Building the Kantorovich potential of five electrons on 9 sites of a body-centred cubic lattice

A finite lattice model has five electrons, at most one per site. With coordinates in units of 1/√3, the sites are A (0,4,0), B (1,3,1), C (1,5,1), D (0,0,2), E (0,2,2), F (2,2,2), G (2,4,2), H (1,1,3), J (1,3,3). The Coulomb pair energy 60/r is rounded to w = 60, 52, 37, 31, 30, 24, 23, 20 at squared distances r² = 1, 4/3, 8/3, 11/3, 4, 19/3, 20/3, 9. The mean occupations are ρ = A 0.3, B 0.6, C 0.25, D 0.4, E 0.95, F 0.95, G 0.4, H 0.55, J 0.6. A plan is a mixture of configurations (lists of occupied sites) with these means, and V is the least mean repulsion of any plan. No quantum state with these occupations has less.

The pair energies are
   B  C  D  E  F  G  H  J
A 60 60 23 37 30 37 24 31
B    52 31 60 60 60 37 52
C       20 31 31 60 23 37
D          52 37 23 60 31
E             52 37 60 60
F                52 60 60
G                   31 60
H                      52

Given any potential u on the sites, call a configuration's repulsion minus its sum of u its net energy. If c is the lowest of the 126 net energies, averaging gives V ≥ c + Σ u_i ρ_i. Start from the Fermi–Amaldi potential, 4/5 of Σ_{j≠i} w_ij ρ_j, rounded: u = A 136, B 186, C 140, D 141, E 167, F 165, G 167, H 173, J 183. The lowest are ADGHJ, BCDHJ, with c = 372 − 136 − 141 − 167 − 173 − 183 = −428, so V ≥ −428 + 830.95 = 402.95.

If every lowest configuration has at most k electrons in a set S, but ρ(S) > k, raising u on S by δ gains δ(ρ(S) − k), until a fuller configuration ties. Each step scans many sets for an S with a large gain. It lists the configurations that are lowest, then one that ties with them soonest and its present net energy.
1. S = BEF has ρ = 2.5 but gets at most 1 from ADGHJ, BCDHJ. BCDFJ has 2 there, at 411 − 186 − 140 − 141 − 165 − 183 = −404, so δ = 24. Now u = (136, 210, 140, 141, 191, 189, 167, 173, 183), c = −452, V ≥ 438.95.
2. S = EFHJ has ρ = 3.05 but gets 2 from BCDFJ, BCDHJ. BCEFH has 3 there, at 466 − 210 − 140 − 191 − 189 − 173 = −437, so δ = 15. Now u = (136, 210, 140, 141, 206, 204, 167, 188, 198), c = −482, V ≥ 454.7.
3. S = BEFGJ has ρ = 3.5 but gets at most 3 from BCDFJ, BCDHJ, BCEFH. BEFGH has 4 there, at 509 − 210 − 206 − 204 − 167 − 188 = −466, so δ = 16. Now u = (136, 226, 140, 141, 222, 220, 183, 188, 214), c = −530, V ≥ 462.7.
4. S = EJ has ρ = 1.55 but gets 1 from BCDFJ, BCEFH, BEFGH. BDEFJ has 2 there, at 495 − 226 − 141 − 222 − 220 − 214 = −528, so δ = 2. Now u = (136, 226, 140, 141, 224, 220, 183, 188, 216), c = −532, V ≥ 463.8.
5. S = FHJ has ρ = 2.1 but gets 2 from BCDFJ, BCEFH, BDEFJ, BEFGH. BCFHJ has 3 there, at 464 − 226 − 140 − 220 − 188 − 216 = −526, so δ = 6. Now u = (136, 226, 140, 141, 224, 226, 183, 194, 222), c = −544, V ≥ 464.4.
6. S = ACEGJ has ρ = 2.5 but gets 2 from BCDFJ, BCEFH, BCFHJ, BDEFJ, BEFGH. AEFGH has 3 there, at 420 − 136 − 224 − 226 − 183 − 194 = −543, so δ = 1. Now u = (137, 226, 141, 141, 225, 226, 184, 194, 223), c = −546, V ≥ 464.9.
7. S = EFHJ has ρ = 3.05 but gets at most 3 from AEFGH, BCDFJ, BCEFH, BCEFJ, BCFHJ, BDEFJ, BEFGH. CEFHJ has 4 there, at 466 − 141 − 225 − 226 − 194 − 223 = −543, so δ = 3. Now u = (137, 226, 141, 141, 228, 229, 184, 197, 226), c = −555, V ≥ 465.05.
8. S = CDG has ρ = 1.05 but gets 1 from AEFGH, BCEFH, BCEFJ, BCFHJ, BDEFJ, BEFGH, CEFHJ. CDEFJ has 2 there, at 411 − 141 − 141 − 228 − 229 − 226 = −554, so δ = 1. Now u = (137, 226, 142, 142, 228, 229, 185, 197, 226), c = −556, V ≥ 465.1.
9. S = ABCDEGHJ has ρ = 4.05 but gets 4 from AEFGH, BCEFH, BCEFJ, BCFHJ, BDEFJ, BEFGH, CDEFJ, CEFHJ. BCEHJ has 5 there, at 464 − 226 − 142 − 228 − 197 − 226 = −555, so δ = 1. Now u = (138, 227, 143, 143, 229, 229, 186, 198, 227), c = −560, V ≥ 465.15.

The lowest configurations can now be mixed into ρ, and such a plan attains the bound:
probability | configuration | repulsion | sum of u
0.35 | BDEFJ | 31 + 60 + 60 + 52 + 52 + 37 + 31 + 52 + 60 + 60 = 495 | 1055
0.3 | AEFGH | 37 + 30 + 37 + 24 + 52 + 37 + 60 + 52 + 60 + 31 = 420 | 980
0.1 | BEFGH | 60 + 60 + 60 + 37 + 52 + 37 + 60 + 52 + 60 + 31 = 509 | 1069
0.05 | BCEFJ | 52 + 60 + 60 + 52 + 31 + 31 + 37 + 52 + 60 + 60 = 495 | 1055
0.05 | BCEHJ | 52 + 60 + 37 + 52 + 31 + 23 + 37 + 60 + 60 + 52 = 464 | 1024
0.05 | BCFHJ | 52 + 60 + 37 + 52 + 31 + 23 + 37 + 60 + 60 + 52 = 464 | 1024
0.05 | CDEFJ | 20 + 31 + 31 + 37 + 52 + 37 + 31 + 52 + 60 + 60 = 411 | 971
0.05 | CEFHJ | 31 + 31 + 23 + 37 + 52 + 60 + 60 + 60 + 60 + 52 = 466 | 1026
Hence V = 0.35·495 + 0.3·420 + 0.1·509 + 0.05·495 + 0.05·464 + 0.05·464 + 0.05·411 + 0.05·466 = 465.15, which is 54.76 below the mean field, Σ_{i<j} w_ij ρ_i ρ_j ≈ 519.91. Relative to that 54.76, the gap was 114% initially, 19% after step 2, 1.4% after step 5, 0.18% after step 7 and 0.091% after step 8.

A state with this density exceeds V by its mean net energy above c. The next configurations are BCDFJ (2 above), BEGHJ (2 above), BEFHJ (3 above), AEFHJ (5 above), ABFHJ (7 above) and ADEFJ (7 above), which ties with one other. So any state with this density, quantum or classical, whose repulsion is at most 465.35 has at least 90% of its probability on the nine lowest ones.